Two qubits with antisymmetric exchange, and one mode with anisotropic coupling

With Pauli matrices X, Y, Z and an untruncated oscillator a, in units of a's quantum,
H = 0.5(Z₁ + Z₂) + 0.25(X₁Z₂ − Z₁X₂) + a†a + [(0.6(X₁ − X₂) + 0.3i(Y₁ − Y₂))a† + h.c.].
Bound the ground energy E from below, by sums of squares and by constraints on the ground state's moments.

Bounds are rounded outwards (lower ones down, upper ones up). Gaps and percentages come from the printed numbers, unless stated otherwise.

H is real. A Ritz state with up to 12 quanta gives E ≤ −2.0247730, which is S ≈ 0.907 below the uncoupled level at −1.118. Dropping the square A†A with A = 0.6(X₁ − X₂) + 0.3i(Y₁ − Y₂) + a leaves −0.9 + 0.86(Z₁ + Z₂) + 0.72X₁X₂ + 0.25(X₁Z₂ − Z₁X₂) + 0.18Y₁Y₂, so E ≥ −2.7949, a gap of 0.85 S.

Any other squares A†A may be dropped too, if what remains acts on the qubits alone. Letting A combine a, a† and qubit operators of the same symmetry gives −2.1061, closing 89% of that gap. Further terms in A, the best pair first, with the runners-up in brackets:
Z₁a and Z₁a†: −2.0514, 97% closed (in their place, the pair with Z₂a would reach about −2.0514 and that with X₁X₂a −2.0746).
X₂a and X₂a†: −2.0366, 98% closed (in their place, the pair with Z₁X₂a would reach about −2.0366 and that with X₁a −2.0366).
iY₁X₂a and iY₁X₂a†: −2.0301, 99% closed (in their place, the pair with X₁X₂a would reach about −2.0312 and that with iY₂a −2.0318).
Z₂a and Z₂a†: −2.0277, 99.6% closed (in their place, the pair with Z₁Z₂a would reach about −2.0282 and that with iY₂a −2.0283).

Pruned and rounded, such a certificate is H = R + Σ Qᵢⱼvᵢ†vⱼ, with Q positive semidefinite and given by its lower triangle:
v = (X₁, iY₁, iY₂, X₁Z₂, Z₁X₂, Z₁Z₂, a, a†, Z₁a, Z₁a†),
Q = [0.289; −0.31, 0.467; 0.254, −0.26, 0.233; 0.253, −0.259, 0.23, 0.23; 0.165, −0.365, 0.125, 0.125, 0.366; −0.151, 0.106, −0.143, −0.142, −0.003, 0.11; −0.163, 0.168, −0.15, −0.149, −0.081, 0.093, 0.101; 0.166, −0.169, 0.15, 0.149, 0.081, −0.093, −0.097, 0.099; −0.151, 0.457, −0.1, −0.1, −0.511, −0.053, 0.065, −0.064, 0.75; −0.114, 0.14, −0.1, −0.1, −0.089, 0.053, 0.064, −0.065, 0.097, 0.05].
Expanding reproduces H's terms with oscillators, for example:
X₁a: −0.163 + 0.166 + 0.457 + 0.14 = 0.6
iY₁a: 0.151 − 0.114 − 0.168 − 0.169 = −0.3
X₂a: −0.511 − 0.089 = −0.6
iY₂a: 0.15 + 0.15 = 0.3
a†a: 0.101 + 0.099 + 0.75 + 0.05 = 1
Z₂a: −0.053 + 0.053 = 0
X₁Z₂a: −0.149 + 0.149 = 0
iY₁Z₂a: 0.1 − 0.1 = 0
Z₁X₂a: −0.081 + 0.081 = 0
iZ₁Y₂a: 0.1 − 0.1 = 0
What remains is R = −1.844 + 0.01Z₁ − 0.006Z₂ + 0.27(X₁X₂ + Y₁Y₂) + 0.038X₁Z₂ + 0.036Z₁X₂ − 0.268Z₁Z₂, whose lowest eigenvalue gives E ≥ −2.12. This short version closes 88% of the first gap.

Allowing every A that is linear in the oscillator is the same as minimizing ⟨H⟩ over moments of degree 2 with all ⟨A†A⟩ ≥ 0, and gives −2.0270. An eigenstate also has ⟨[H, O]⟩ = 0, which that optimum violates. Of the most violated cases, these four gain most, with shares from unrounded bounds:
[H, Y₁Y₂a] = 0.3i(Y₁ − Y₂) − 0.6i(Y₁Z₂ − Z₁Y₂) − i(X₁Y₂a + Y₁X₂a) − Y₁Y₂a − 1.2i(Y₁Z₂a² + Y₁Z₂a†a − Z₁Y₂a² − Z₁Y₂a†a) has the mean −0.019. Imposed alone, it closes 2.9% of what is left.
[H, X₂a] = 0.6 − 0.3Z₂ − 0.6X₁X₂ − 0.3iY₁X₂ − X₂a + iY₂a + 0.5iX₁Y₂a + 0.6(Z₂a² − Z₂a†a) has the mean −0.011. Imposed alone, it closes 2.6% of what is left.
[H, X₁a] = −0.6 + 0.3Z₁ + 0.6X₁X₂ + 0.3iX₁Y₂ − X₁a + iY₁a − 0.5iY₁X₂a − 0.6(Z₁a² − Z₁a†a) has the mean 0.011. Imposed alone, it closes 2.6% of what is left.
[H, X₁X₂a] = 0.6(X₁ − X₂) − 0.3(X₁Z₂ − Z₁X₂) − 0.5i(Y₁a − Y₂a) − X₁X₂a + i(X₁Y₂a + Y₁X₂a) + 0.6(X₁Z₂a² − X₁Z₂a†a − Z₁X₂a² + Z₁X₂a†a) has the mean 0.0097. Imposed alone, it closes 1.3% of what is left.
A ground state has ⟨O†[H, O]⟩ ≥ 0 as well, since O cannot lower its energy. One case limits the fourth moment:
O = a²: ⟨1.2(X₁a†²a − X₂a†²a) + 0.6i(Y₁a†²a − Y₂a†²a) + 2a†²a²⟩ ≤ 0.

In the table O runs over the products whose commutator fits the degree, and ⟨Oᵢ†[H, Oⱼ]⟩ is a positive matrix.
constraints | moments | lower bound | gap/S | time
degree 2: squares | 51 | −2.0270 | 0.0025 | 20 ms
and [H, O] | 51 | −2.02571 | 0.0010 | 20 ms
and O†[H, O] | 51 | −2.02571 | 0.0010 | 30 ms
degree 4: squares alone | 125 | −2.0270 | 0.0025 | 60 ms
and O†[H, O] for O = a² | 125 | −2.02538 | 6.7e-4 | 40 ms
and [H, O] | 125 | −2.02500 | 2.5e-4 | 40 ms
and O†[H, O] | 125 | −2.0247750* | 2.2e-6 | 0.3 s
*Proved, but the solver was too inaccurate to tell whether these constraints give more.
Squares of degree 4 alone gain nothing, as their quartic terms cannot cancel. The solver's residuals are bounded with the ground state's ‖aᵏψ‖ ≤ 1.8ᵏ, which follows from taking those powers for O. Maximizing ⟨H⟩ under the last row's constraints gives E ≤ −2.0247713 with no trial state.

With ⟨H⟩ held below the Ritz bound, the sixth row encloses these moments of the equal mixture of ground states:
moment | first row's optimum (uncertified) | proved
⟨Z₁⟩ | −0.553 | [−0.5553, −0.5546]
⟨Z₂⟩ | −0.553 | [−0.5553, −0.5546]
⟨X₁Z₂⟩ | −0.375 | [−0.383, −0.378]
⟨Z₁X₂⟩ | 0.375 | [0.378, 0.383]
⟨X₁a⟩ | −0.780 | [−0.775, −0.772]
⟨iY₁a⟩ | 0.202 | [0.2010, 0.2020]
⟨X₂a⟩ | 0.780 | [0.772, 0.775]
⟨iY₂a⟩ | −0.202 | [−0.2020, −0.2010]
⟨a²⟩ | 0.814 | [0.806, 0.809]